Bound states of a waveguide junction with three leads

· · A → · · · ·
· · B · · · · ·
↑ · C · D · · ·
E F G H I J K L
· M N · O · · ·
· · P Q R · · ·
· ← S · T · · ·

The lettered columns are 3, 2, 2, 2, 3, 2, 2 and 2 wide, and the rows, from the top, 2, 3, 2, 2, 3, 3 and 2 high. Each arrow continues its row or column to infinity. With hard walls, bound the eigenvalues λₙ of −∇² below the continuum.

Bounds are rounded outwards (lower ones down, upper ones up). Gaps and binding energies come from the printed numbers.

The leads are 2 and 3 wide, so the continuum's edge is π²/9 = 1.096623. Hersch's method gives each shared border its own number p, and adds p∫ψ² over that border to the energy on one side and −p∫ψ² on the other, which changes nothing in total. Each piece then separates into intervals with these Robin coefficients at their ends (∞ at walls), and λ₁ is at least the lowest piece's level. The table gives each interval's two coefficients and its ground state, with rounded constants and coordinates measured within the piece, and adds up the exact levels, each rounded down.

piece | x ends: ground state | y ends: ground state | level ≥
A | (∞, 1.3): sin(1.20x) | (−0.8, ∞): sinh(0.713(2−y)) | 1.436 − 0.508 = 0.928
B | (∞, ∞): sin(πx/2) | (−1.3, 0.8): cosh(1.30(3−y) + 0.72) | 2.467 − 1.691 = 0.776
C | (∞, ∞): sin(πx/2) | (−1.3, 1.3): exp(−1.3y) | 2.467 − 1.690 = 0.777
D | (∞, ∞): sin(πx/3) | (−0.7, ∞): sinh(0.570(2−y)) | 1.096 − 0.326 = 0.770
E | (∞, −0.6): sinh(0.560x) | (∞, 0.57): sin(1.04y) | −0.314 + 1.074 = 0.760
F | (0.6, −0.1): sin(0.376x + 0.56) | (0, ∞): cos(πy/4) | 0.141 + 0.616 = 0.757
G | (0.1, 1.2): sin(0.625(2−x) + 0.48) | (0.1, 1.3): sin(0.636(2−y) + 0.45) | 0.390 + 0.404 = 0.794
H | (−1.2, −0.8): cosh(1.27(2−x) − 0.74) | (∞, ∞): sin(πy/2) | −1.609 + 2.467 = 0.858
I | (0.8, 1.3): sin(0.660(3−x) + 0.47) | (0.2, 0.7): cos(0.595y − 0.32) | 0.436 + 0.354 = 0.790
J | (−1.3, 1.3): exp(−1.3x) | (∞, ∞): sin(πy/2) | −1.690 + 2.467 = 0.777
K | (−1.3, 1.3): exp(−1.3x) | (∞, ∞): sin(πy/2) | −1.690 + 2.467 = 0.777
L | (−1.3, ∞): sinh(1.28(2−x)) | (∞, ∞): sin(πy/2) | −1.651 + 2.467 = 0.816
M | (∞, −0.1): sin(0.716x) | (∞, 0): sin(πy/6) | 0.512 + 0.274 = 0.786
N | (0.1, ∞): sin(0.844(2−x)) | (0.3, −0.1): sin(0.175y + 0.53) | 0.712 + 0.030 = 0.742
O | (∞, ∞): sin(πx/3) | (−0.5, −0.2): cosh(0.572(3−y) − 0.37) | 1.096 − 0.328 = 0.768
P | (∞, 0.2): sin(0.895x) | (0.8, −0.3): sinh(0.222y + 0.29) | 0.801 − 0.050 = 0.751
Q | (−0.2, −0.4): cosh(0.590x − 0.35) | (∞, ∞): sin(πy/3) | −0.348 + 1.096 = 0.748
R | (0.4, ∞): sin(0.697(3−x)) | (0.7, 0.5): cos(0.548y − 0.91) | 0.486 + 0.300 = 0.786
S | (1.3, ∞): sin(1.20(2−x)) | (∞, −0.8): sinh(0.713y) | 1.436 − 0.508 = 0.928
T | (∞, ∞): sin(πx/3) | (∞, −0.7): sinh(0.570y) | 1.096 − 0.326 = 0.770

The lead at E, with p = −0.57, has π²/9 − 0.57² ≥ 0.771 and the leads at A and S, with p = −1.3, have π²/4 − 1.3² ≥ 0.777. So λ₁ ≥ 0.742.

Cutting off a lead 1.5 widths down with a Robin wall of coefficient κ leaves a tail that costs at least its threshold minus κ². So λₙ is at least the smaller of that and the cut region's n-th level, which finite elements bound by Lehmann–Goerisch. The same functions, with tails that decay at the rate κ, give upper bounds. Binding is the edge minus the upper bound.

n | widest lead's κ | lower | upper | binding/edge | gap/binding
1 | 0.4742 | 0.871621 | 0.871659 | 20.5% | 0.017%
2 | 0.4512 | 0.892946 | 0.892990 | 18.6% | 0.022%
3 | 0.2639 | 1.02689 | 1.02695 | 6.35% | 0.086%

Neumann cuts at the arrows' tails (Robin ones in narrower leads) leave level 4 at or above 1.364, so exactly three levels lie below the edge. The maps give the trial probabilities in percent (uncertified), with the sign of ψ, or ± where both signs matter.

n = 1, with under 1% in the leads:
 ·  · <1  ·  ·  ·  ·  ·
 ·  · <1  ·  ·  ·  ·  ·
 ·  ·  1  · <1  ·  ·  ·
 1 13 17  1  1 <1 <1 <1
 · 21 23  ·  3  ·  ·  ·
 ·  ·  2  4 12  ·  ·  ·
 ·  · <1  ·  1  ·  ·  ·

n = 2, with under 1% in the leads:
  ·   ·  <1   ·   ·   ·   ·   ·
  ·   ·  <1   ·   ·   ·   ·   ·
  ·   ·  <1   ·  +1   ·   ·   ·
 <1  −4  −5  <1  +4  <1  <1  <1
  ·  −7  −7   · +12   ·   ·   ·
  ·   ·  +1 +11 +44   ·   ·   ·
  ·   ·  <1   ·  +4   ·   ·   ·

n = 3, with under 1% in the leads:
  ·   ·  <1   ·   ·   ·   ·   ·
  ·   ·  <1   ·   ·   ·   ·   ·
  ·   ·  <1   · +11   ·   ·   ·
 <1  <1  <1  +2 +54  +2  <1  <1
  ·  <1  <1   · +17   ·   ·   ·
  ·   ·  −1  −4  −8   ·   ·   ·
  ·   ·  <1   ·  −1   ·   ·   ·